An electron in a plane on a dipole of charges ±1 at a separation of 0.8: a moment bootstrap for the energy, and which identities to add

An electron moves in the xz plane around two fixed point charges on the z axis: A, of charge 1, at z = −0.4, and B, of charge −1, at z = 0.4. Its distances are a from A and b from B. E is the ground-state energy. In atomic units, without the constant Coulomb energy between A and B,
  H = −∇²/2 + V, with V = 1/b − 1/a.
A large variational calculation gives E ≈ −0.77812 (computed), and the continuum starts at 0. The task is to prove a lower bound without a basis set.

Use the elliptic coordinates λ = 5(a + b)/4 and μ = 5(a − b)/4, and let p = λ² − μ², so that λ ≥ 1, −1 ≤ μ ≤ 1 and V = 5μ/p. The lowest state is unique and has no nodes, so it is a function of λ and μ. With Δ = ∇²,
  |∇λ|² = 25(λ² − 1)/(4p), |∇μ|² = 25(1 − μ²)/(4p), ∇λ·∇μ = 0, Δλ = 25λ/(4p), Δμ = −25μ/(4p).

Let ψ be the lowest state, ⟨X⟩ the mean of X with weight |ψ|², and g = ∇ ln ψ. For any function f, ⟨f(H − E)⟩ = 0, which after integrating by parts reads
  ⟨f|g|²/2 + f(V − E) − Δf/4⟩ = 0.
For any vector field Y, integrating by parts gives
  ⟨Y·g + div Y/2⟩ = 0,
where div(h∇v) = ∇h·∇v + hΔv. Here Y and ∇f must stay bounded near the charges, have no jumps, and grow at most like a power, so that no boundary term is left. The bootstrap keeps a few of these identities, forgets that they come from a wave function, and allows any probability distribution of the configuration and of g that satisfies them. The bound is the lowest energy of any allowed distribution. An identity that this distribution already satisfies can't improve it alone. One that it violates may not either, if other distributions tie with it. To prove a bound, add the identities with multipliers, so that f and Y become sums. Completing the square in g gives
  ⟨f(V − E) − Δf/4 + div Y/2 − |Y|²/(2f)⟩ ≤ 0, provided that f ≥ 0.
So if the function in these brackets is nowhere negative with E₀ in place of E, then (E − E₀)⟨f⟩ ≥ 0, and E ≥ E₀. “Proved” means that this was verified rigorously for all configurations by Bernstein subdivision. Proved bounds are rounded down, and the gaps and their percentages come from the bounds and E as printed. Limits are for ε → 0⁺, and a vanishing probability can still add to a mean that is large there. The distributions are rounded, so they meet even the kept identities only to within about 3% of their terms.

Each round scans a list of 29 simple identities for single additions, taking each f with its matching Y. It also looks for groups, by adding all the identities up to some degree and, if they gain, dropping the least useful in turn. It sets aside additions that gain too little, are numerically doubtful, or would bring more than 6 new identities or 17 in all. Of the rest it keeps the one with the largest estimate of ln(old gap/new gap)/(n + 1), even if another has a better bound. Here n is the number of identities added, and the gap is to the computed E. Any other additions shown are picked afterwards, and only if their bounds are worse and don't nearly tie. The tests on the distributions also come afterwards, and play no part in the choice.

Start with (1) and (2):
  (1) f = 1: ⟨|g|²⟩/2 + 5⟨μ/p⟩ − E = 0.
  (2) Y = ∇λ: ⟨∇λ·g⟩ + 25⟨λ/p⟩/8 = 0.
With f = 1 and Y = 1.6∇λ, E ≥ −8 is proved, which leaves a gap of 7.2 to the computed E.
The allowed distribution with the lowest energy is about this one (computed), which no wave function has:
  probability 1 at λ = 1/ε + 1, μ = 0 (far away, in the midplane), with g = −1.6∇λ
  probability 6.4ε at λ = 1, μ = ε − 1 (at A), with g = −1.6∇λ

Round 1. Some of the candidate identities, tested on this distribution with E = −8:
  (3) Y = ∇μ: ⟨∇μ·g⟩ − 25⟨μ/p⟩/8 = 0.
    Here the left side is 0 + 10.0 ≈ 10.0.
  (4) Y = μ∇μ: ⟨μ∇μ·g⟩ + 25⟨1/p⟩/8 − 25⟨μ²/p⟩/4 = 0.
    Here the left side is 0 + 10.0 − 20.0 ≈ −10.0.
  (5) f = μ: ⟨μ|g|²⟩/2 + 25⟨μ/p⟩/16 + 5⟨μ²/p⟩ − E⟨μ⟩ = 0.
    Here the left side is 0 − 5.0 + 16.0 + 0 ≈ 11.0.
  (6) Y = μ∇λ: ⟨μ∇λ·g⟩ + 25⟨λμ/p⟩/8 = 0.
    Here the left side is 0 − 10.0 ≈ −10.0.
Adding identities to those kept so far would give (computed):
  (3): E ≥ −1.4
  (4): E ≥ −2.6
  (5) and (6): E ≥ −5.9
Keep (3). With f = 1 and Y = 0.68∇λ + 0.94∇μ, E ≥ −1.45 is proved, which leaves a gap of 0.67.
The allowed distribution with the lowest energy is about this one (computed), which no wave function has:
  probability 0.64 at λ = 1/ε + 1, μ = 0 (far away, in the midplane), with g = −0.68∇λ − 0.94∇μ
  probability 0.36 at λ = 1, μ = −0.77 (between A and B, 0.092 from A), with g = −0.68∇λ − 0.94∇μ

Round 2. Some of the candidate identities, tested on this distribution with E = −1.45:
  (7) f = λ: ⟨λ|g|²⟩/2 + 5⟨λμ/p⟩ − 25⟨λ/p⟩/16 − E⟨λ⟩ = 0.
    Here the left side tends to +∞.
  (5) as above.
    Here the left side is −0.77 − 1.06 + 2.62 − 0.40 ≈ 0.39.
  (4) as above.
    Here the left side is 1.63 + 2.76 − 3.28 ≈ 1.11.
  (6) as above.
    Here the left side is 0 − 2.13 ≈ −2.13.
Adding identities to those kept so far would give (computed):
  (4): E ≥ −1.32
  (5) and (7): E ≥ −0.88
  (6): no gain (meaning under about 1% of what is left to gain)
Keep (5) and (7). Leaving one of them out would give, for example (computed):
  (7) alone: E ≥ −1.01
  (5) alone: no gain
With f = 1 + 0.13λ − 0.176μ and Y = 0.953∇λ + 1.12∇μ, E ≥ −0.884 is proved, which leaves a gap of 0.11.
The allowed distribution with the lowest energy is about this one (computed), which no wave function has:
  probability 0.52 at λ = 1.82, μ = −1 (on the axis, 0.33 from A), with g = −0.675∇λ − 0.793∇μ
  probability 0.3 at λ = 1, μ = −0.64 (between A and B, 0.14 from A), with g = −0.767∇λ − 0.901∇μ
  probability 0.18 at λ = 3.7, μ = 1 (on the axis, 1.1 from B), with g = −0.73∇λ − 0.858∇μ

Round 3. Some of the candidate identities, tested on this distribution with E = −0.884:
  (6) as above.
    Here the left side is 1.37 − 2.13 ≈ −0.76.
  (8) Y = μ²∇λ: ⟨μ²∇λ·g⟩ + 25⟨λμ²/p⟩/8 = 0.
    Here the left side is −3.02 + 2.09 ≈ −0.93.
  (9) f = λμ: ⟨λμ|g|²⟩/2 + 5⟨λμ²/p⟩ − E⟨λμ⟩ = 0.
    Here the left side is −0.73 + 3.35 − 0.42 ≈ 2.20.
  (10) Y = λμ∇λ: ⟨λμ∇λ·g⟩ + 25⟨λ²μ/p⟩/4 − 25⟨μ/p⟩/8 = 0.
    Here the left side is 0.95 − 5.47 + 1.67 ≈ −2.85.
  (11) f = μ²: ⟨μ²|g|²⟩/2 − 25⟨1/p⟩/8 + 25⟨μ²/p⟩/4 + 5⟨μ³/p⟩ − E⟨μ²⟩ = 0.
    Here the left side is 1.35 − 2.33 + 2.79 − 1.72 + 0.73 ≈ 0.82.
  (12) Y = λμ∇μ: ⟨λμ∇μ·g⟩ + 25⟨λ/p⟩/8 − 25⟨λμ²/p⟩/4 = 0.
    Here the left side is 1.08 + 3.03 − 4.19 ≈ −0.08.
  (13) f = λ²: ⟨λ²|g|²⟩/2 + 25⟨1/p⟩/8 − 25⟨λ²/p⟩/4 + 5⟨λ²μ/p⟩ − E⟨λ²⟩ = 0.
    Here the left side is 7.32 + 2.33 − 9.04 − 4.38 + 3.97 ≈ 0.20.
  (14) Y = λ²∇λ: ⟨λ²∇λ·g⟩ + 75⟨λ³/p⟩/8 − 25⟨λ/p⟩/4 = 0.
    Here the left side is −18.5 + 24.2 − 6.1 ≈ −0.4.
Adding identities to those kept so far would give (computed):
  (6): E ≥ −0.860
  (9) and (10): E ≥ −0.858
  (12): no gain
  (6), (8) and (11): E ≥ −0.831
  (13) and (14): no gain
Keep (6), (8) and (11). Leaving one of them out would give, for example (computed):
  (6) and (8) alone: E ≥ −0.858
  (6) and (11) alone: E ≥ −0.859
With f = 1 + 0.105λ − 0.27μ − 0.09μ² and Y = (0.876 − 0.13μ − 0.09μ²)∇λ + 1.154∇μ, E ≥ −0.834 is proved, which leaves a gap of 0.056.
One more round was tried, but did not end in a better proved bound.

With 8 identities, the gap is 0.77% of the first one, and 7.2% of the binding energy.